The saturation field of the spin-1 Heisenberg sawtooth chain with biquadratic exchange

Each cell n ∈ ℤ has spins aₙ and bₙ of length 1 (ħ = 1), and

H = H₀ − h Sᶻ_total, with H₀ = Σₙ [aₙ·bₙ + bₙ·aₙ₊₁ + 0.5 aₙ·aₙ₊₁ − (aₙ·bₙ)² − (bₙ·aₙ₊₁)² − 0.5 (aₙ·aₙ₊₁)²].

Bracket h_sat, the least h at which the polarized state is a ground state.

Bounds and percentage ranges are rounded outwards (lower ends down, upper ends up). Excesses come from the printed numbers.

The polarized state has ⟨H₀⟩ = 2 × 1 + 0.5 × 1 − 2 × 1 − 0.5 × 1 = 0 per cell. A magnon (one spin lowered by a step) of momentum k costs an eigenvalue of h + T, where the Hermitian matrix T has

T_aa = −3 + cos k, T_bb = −2, T_ab = 1 + e^(−ik).

With u = cos k, det(h + T) = (h − 4)(h + u − 1). The largest root in h is the same at every k (a flat band). Below it a magnon lowers the energy, so h_sat ≥ h₁ = 4.

N magnons that change H₀ by E prove h_sat ≥ −E/N. A site named twice is lowered twice. On Bloch sums of the magnon pairs a₁a₁, a₁b₁, b₁b₁ and b₁a₂ with momentum 0, H₀ changes by [[−10, 2, −2, 2], [2, −5, 2, 0.5], [−2, 2, −6, 2], [2, 0.5, 2, −5]], with lowest level at most −12.5860, so h_sat ≥ 6.2930, above h₁. Each row below limits the span from the first magnon to the last, in sites ordered a₁, b₁, a₂, …, which cramps the larger N.

N | greatest span | states | momentum | mean span | h_sat ≥ | above h₁?
2 | 48 | 98 | 0 | 0.2 | 6.3989 | yes
3 | 24 | 648 | 0 | 13.0 | 5.5854 | yes
4 | 12 | 860 | 0 | 7.3 | 6.3099 | yes
5 | 8 | 756 | 0 | 6.4 | 5.4432 | yes
6 | 6 | 432 | 0 | 5.5 | 5.2031 | yes

The two magnons favour a₁a₁ (65%), b₁b₁ (16%) and a₁b₁ (7.8%), with the rest spread over other configurations.

From above, H is the sum of the translates of

K = a₁·b₁ + b₁·a₂ + (1/2) a₁·a₂ − (a₁·b₁)² − (b₁·a₂)² − (1/2) (a₁·a₂)² − h[(1/2) (aᶻ₁ + aᶻ₂) + bᶻ₁],

whose polarized state lies below all its states with 1, 2, 3 and 4 magnons beyond h ≈ 4.000, 6.5985, 4.729 and 3.972 respectively (no larger number needs more than the highest of these), so h_sat ≤ 6.599. Longer runs of sites, and added terms that cancel between translates, give these upper bounds:

best cluster tried of each length | equal shares | best terms added | excess over 6.3989 | time
a₁b₁a₂ | 6.599 | 6.599 | 3.1% | 0.04 s
a₁…b₂ | 8.418 | 6.461 | 0.97% | 0.08 s
a₁…a₃ | 8.105 | 6.410 | 0.17% | 0.2 s
a₁…b₃ | 7.809 | 6.4047 | 0.091% | 0.8 s

So 6.3989 ≤ h_sat ≤ 6.4047, which exceeds h₁ by 59.9 to 60.2%. The lower bound comes from the row with N = 2 and greatest span 48, and the upper from the row a₁…b₃, by separate certificates that are not printed.

With coupling g on (aₙ·aₙ₊₁)², and 2, 3 and 4 magnons kept within spans of only 32, 16 and 10 sites, which can understate or hide their binding:

g | h₁ | reached at | from 2 to 4 magnons | best upper bound on a₁…b₃
−0.25 | 4 | every k | 6.0411 (N = 2) | 6.0417
−0.75 | 4 | every k | 6.8265 (N = 2) | 6.8421
−1 | 4 | every k | 7.3079 (N = 2) | 7.3340
−1.5 | 4 | every k | 8.3737 (N = 2) | 8.4176
−2 | 4 | every k | 9.5157 (N = 2) | 9.5720